Temple and Schur bounds for Fe₄ as a sulfide-bridged cubane

Sites 1, 2, 4 are Fe²⁺ (s = 2); site 3 is Fe³⁺ (s = 5/2). H = Σ J Sᵢ·Sⱼ over 6 bonds (model values, cm⁻¹):
J = 180 on 1–2
J = 150 on 1–3, 1–4, 2–4, 3–4
J = 100 on 2–3
Bound E(S), the lowest energy of total spin S, and find the ground state's spin.

Bounds are rounded outwards (lower ones down, upper ones up), and the squared elements w and the terms of Schur's sum are rounded up. Errors and differences come from the printed numbers.

With S(…) summing spins, H is H₀ = 100 S₂·S₃ + 150 S₁·S(2,3) + 150 S(1,2,3)·S₄ plus V = 30 S₁·S₂. If S(2,3) and S(1,2,3) have spins a and b, H₀ has Kambe's levels ε = −25 a(a+1) + 75 S(S+1) − 1637.5. Also 30 S₁·S₂ ≥ −30×2×(2 + 1) = −180.

By Weyl, a sector's nth level is at least its nth ε − 180; ρ is this bound for n = 2. Its first Kambe state has ⟨H⟩ = η ≥ E, where each bond of V adds J × projection factors × the dot product of the groups it joins. V's squared elements w to other states follow from 6j symbols, and only nonzero ones are listed. Temple gives E ≥ η − Σw/(ρ − η) if η < ρ. The Schur complement gives E ≥ L if L < ρ and Σ w/(ε − 180 − L) ≤ η − L.

S = 1/2, 9 multiplets: (a, b) = (9/2, 5/2) at ε = −2200, (7/2, 3/2) at −1975, (7/2, 5/2) at −1975, (5/2, 3/2) at −1800, …
  η = −2200 + 30×(4/9)×(−11) = −7040/3, between −2346.667 and −2346.666, and ρ = −2155.
  To (7/2, 5/2) at −1975: w = 30²×125/81 < 1389
  Temple: E ≥ −2346.667 − 1389/191.666 ≥ −2353.92.
  Schur: L = −2353.66 works, as 1389/198.66 ≤ 6.992 ≤ 6.993.

S = 3/2, 15 multiplets: (a, b) = (9/2, 5/2) at ε = −1975, (9/2, 7/2) at −1975, (7/2, 3/2) at −1750, (7/2, 5/2) at −1750, …
  η = −1975 + 30×(4/9)×(−11) = −6365/3, between −2121.667 and −2121.666. The lowest ε is degenerate, so Weyl's E ≥ −2155 stands.

Diagonalization certifies −2351.5018 ≤ E(1/2) ≤ −2351.5017. Errors from that upper end, relative to η − E ≈ −2346.666 + 2351.5017 = 4.8357, with Schur and Ritz keeping the lowest Kambe states exactly:
  Weyl: ≥ −2380 (589%)
  Temple: ≥ −2353.92 (50%)
  1 state: ≥ −2353.66 (45%), ≤ −2346.666 (100%)
  3 states: ≥ −2351.556 (1.1%), ≤ −2351.36 (2.9%)
  5 states: ≥ −2351.5029 (0.025%), ≤ −2351.4984 (0.068%)
Second-order perturbation theory, −2346.666 − 1389/225 ≈ −2352.84, is too low by 28% of η − E.

For other spins Weyl gives E(5/2) ≥ −1780 from (9/2, 5/2), E(7/2) ≥ −1255 from (9/2, 5/2), E(9/2) ≥ −580 from (9/2, 5/2), and no less for the rest. So S = 1/2 is lowest, by between −2155 + 2351.5017 = 196.5017 and −2121.666 + 2351.5018 = 229.8358 cm⁻¹.